Ground state of a quantum graph with one independent loop and six Dirichlet ends

The wires are AB, AD, BC, BE, CF, DE, FG, FH, HI, HJ, IK, KL, AO, CO, DO, EO, IO, KO of length 1. On each, the Hamiltonian is −d²/dx². At an end marked O, ψ = 0. At the vertices A to L, ψ is continuous and its outgoing slopes add up to zero. Bound the lowest level λ₁.

Bounds are rounded outwards (lower ones down, upper ones up), and the tabulated energies are rounded up. Gaps come from the printed bounds.

The total length is 18, and cutting FG, HJ or KL would isolate a part from O, so rearrangement onto an interval with one free end gives λ₁ ≥ π²/1296 ≥ 0.00761.

The torsion function w solves −w″ = 1. Its vertex values, named after the vertices, obey Σ(own − neighbour's)/ℓ = Σℓ/2, summed over a vertex's wires, of lengths ℓ:

6A − 2B − 2D = 3
−2A + 6B − 2C − 2E = 3
−2B + 6C − 2F = 3
−2A + 6D − 2E = 3
−2B − 2D + 6E = 3
−2C + 6F − 2G − 2H = 3
−2F + 2G = 1
−2F + 6H − 2I − 2J = 3
−2H + 6I − 2K = 3
−2H + 2J = 1
−2I + 6K − 2L = 3
−2K + 2L = 1

So (A, B, C, D, E, F, G, H, I, J, K, L) = (639, 895, 960, 575, 639, 1538, 1687, 1520, 906, 1669, 751, 900)/298.

wire | ℓ | w, with x from the first end | maximum | ∫w | ∫w²
AB | 1 | 639/298 + 405x/298 − x²/2 | 3.003 at B | 2.657 | 7.12
AD | 1 | 639/298 + 85x/298 − x²/2 | 2.185 at x = 85/298 | 2.120 | 4.50
BC | 1 | 895/298 + 107x/149 − x²/2 | 3.261 at x = 107/149 | 3.196 | 10.22
BE | 1 | 895/298 − 107x/298 − x²/2 | 3.003 at B | 2.657 | 7.12
CF | 1 | 480/149 + 727x/298 − x²/2 | 5.161 at F | 4.275 | 18.59
DE | 1 | 575/298 + 213x/298 − x²/2 | 2.185 at x = 213/298 | 2.120 | 4.50
FG | 1 | 769/149 + x − x²/2 | 5.661 at G | 5.494 | 30.21
FH | 1 | 769/149 + 131x/298 − x²/2 | 5.258 at x = 131/298 | 5.214 | 27.19
HI | 1 | 760/149 − 465x/298 − x²/2 | 5.101 at H | 4.154 | 17.61
HJ | 1 | 760/149 + x − x²/2 | 5.601 at J | 5.434 | 29.55
IK | 1 | 453/149 − 3x/149 − x²/2 | 3.040 at I | 2.864 | 8.22
KL | 1 | 751/298 + x − x²/2 | 3.020 at L | 2.853 | 8.16
AO | 1 | 639/298 − 245x/149 − x²/2 | 2.144 at A | 1.155 | 1.72
CO | 1 | 480/149 − 811x/298 − x²/2 | 3.221 at C | 1.694 | 3.74
DO | 1 | 575/298 − 213x/149 − x²/2 | 1.930 at D | 1.048 | 1.41
EO | 1 | 639/298 − 245x/149 − x²/2 | 2.144 at E | 1.155 | 1.72
IO | 1 | 453/149 − 757x/298 − x²/2 | 3.040 at I | 1.603 | 3.34
KO | 1 | 751/298 − 301x/149 − x²/2 | 2.520 at K | 1.343 | 2.34

For a positive function, the least value of −w″/w is a lower bound (Barta), so λ₁ ≥ 1/max w ≥ 0.1766. As a trial state, w gives λ₁ ≤ ∫w/∫w² ≈ 51.04/187.3, at most 0.2726.

Grounding one more vertex (ψ = 0 there) gives a lowest level of at most λ₂. The new torsion function peaks at 5.380 for A, 5 for B, 91/22 for C, 5.465 for D, 5.380 for E, 19/8 for F, 164/43 for G, 2.484 for H, 30/7 for I, 3.896 for J, 5.160 for K and 5.426 for L. With F grounded it has A = 33/19, B = 39/19, C = 45/38, D = 63/38, E = 33/19, G = 1/2, H = 15/8, I = 7/4, J = 19/8, K = 15/8, L = 19/8 and peaks at J and at L, so Barta gives λ₂ ≥ 0.421.

With more digits, the energy of w is 51.0386/187.266 ≈ 0.27255, and its variance is 18/187.266 − 0.27255² ≈ 0.02184. Temple's bound is 0.27255 − 0.02184/(0.421 − 0.27255), so λ₁ ≥ 0.1254, no better than Barta's 0.1766. Each further step solves −v″ = w and replaces w by v. The table gives its energy and variance, and Temple's bound both with λ₂ ≥ 0.421 and with λ₂ ≥ 0.588, which an exact count of levels proves.

step | upper | variance | lower, with 0.421 | with 0.588 | smaller gap/upper | time so far
1 | 0.2726 | 0.02184 | 0.1254 | 0.2033 | 25% | <1 ms
2 | 0.249066 | 0.001542 | 0.2400 | 0.2445 | 1.8% | 3 ms
3 | 0.245933 | 0.000209 | 0.24473 | 0.24532 | 0.25% | 5 ms
4 | 0.245493 | 2.97×10⁻⁵ | 0.245323 | 0.245406 | 0.035% | 9 ms